Proving the ground-state spin of an eight-site piece of the triangular lattice as a hopping varies

The sites, with one orbital each, lie on a triangular grid:

   1   2
 3   4   5   6
   7       8

The 12 nearest-neighbour bonds are 1–2, 3–4–5–6, 1–3, 1–4, 2–4, 2–5, 3–7, 4–7, 5–8 and 6–8. The Hamiltonian is H = −t Σ hᵢⱼ + U Σ nᵢ↑nᵢ↓, where hᵢⱼ = Σσ (c†ᵢσ cⱼσ + h.c.) hops along a bond. Here t = 1 and U = 6, so energies are in units of t.

Let H(λ) be this Hamiltonian with the hopping on 3–7 multiplied by λ. E(S) is the finite model's lowest energy with 10 electrons and total spin S. Which spin is lowest at each point of 0.4 ≤ λ ≤ 1.2?

Lower bounds are rounded down, intervals where the spin is proved are rounded inwards, and those that contain a crossing outwards. Percentages come from the printed intervals.

Values on a grid prove nothing in between, but each E is a minimum of functions linear in λ, and so is concave. It therefore lies above the chord through any two lower bounds, between their points, and below the straight line ⟨H(λ)⟩ of any one trial state, whose slope is that state's hopping energy on the scaled bonds per unit λ. The lower bounds below come from verified Cholesky factorizations (the numbers of multiplets are 1176 for S = 0 and 1512 for S = 1; 4.7 s in all), and the lines from the lowest state at each point, rounded upwards.

λ | E(0) ≥ | line above E(0) | E(1) ≥ | line above E(1) | other spins ≥
0.4 | 6.1531 | 6.2244 − 0.1777λ | 6.0015 | 6.02 − 0.046λ | 6.4840
0.77 | 5.9288 | 6.5272 − 0.777λ | 5.9269 | 6.2135 − 0.3721λ | 6.3018
0.8 | 5.9053 | 6.5393 − 0.7923λ | 5.9152 | 6.2421 − 0.4085λ | 6.2831
1.2 | 5.5516 | 6.7158 − 0.97λ | 5.6348 | 6.7437 − 0.924λ | 5.9886

The lines above E(0) from λ = 0.8 and 1.2 meet at λ ≈ 0.993247, at a height of 5.7524. The nearest rival chord, under E(1), is at 5.7797 there and clears both ends too, so S = 0 on that whole interval. Between λ = 0.77 and 0.8, the chord under E(0) minus the line 6.2135 − 0.3721λ above E(1) goes from 0.001817 to −0.01052, which gives S = 1 from 0.77 up to 0.7744. Between λ = 0.8 and 0.77, the chord under E(1) minus the line 6.5393 − 0.7923λ above E(0) goes from 0.00974 to −0.002329, which gives S = 0 from 0.8 down to 0.776. The points were chosen one at a time, each near the middle of a long stretch that was still open. Using every interval's chords and the lines from its two ends, they decide this much:

point added | proved | share of the range left open
0.4 and 1.2 | S = 1 on (0.4, 0.614); S = 0 on (1.038, 1.2) | 53%
0.8 | S = 1 on (0.4, 0.752); S = 0 on (0.784, 1.2) | 4.0%
0.77 | S = 1 on (0.4, 0.7744); S = 0 on (0.7752, 1.2) | 0.10%

The triplet and the singlet cross somewhere in 0.7744 ≤ λ ≤ 0.7752. At λ = 0.77 their lines' slopes are −0.3721 and −0.777, so raising λ favours the singlet.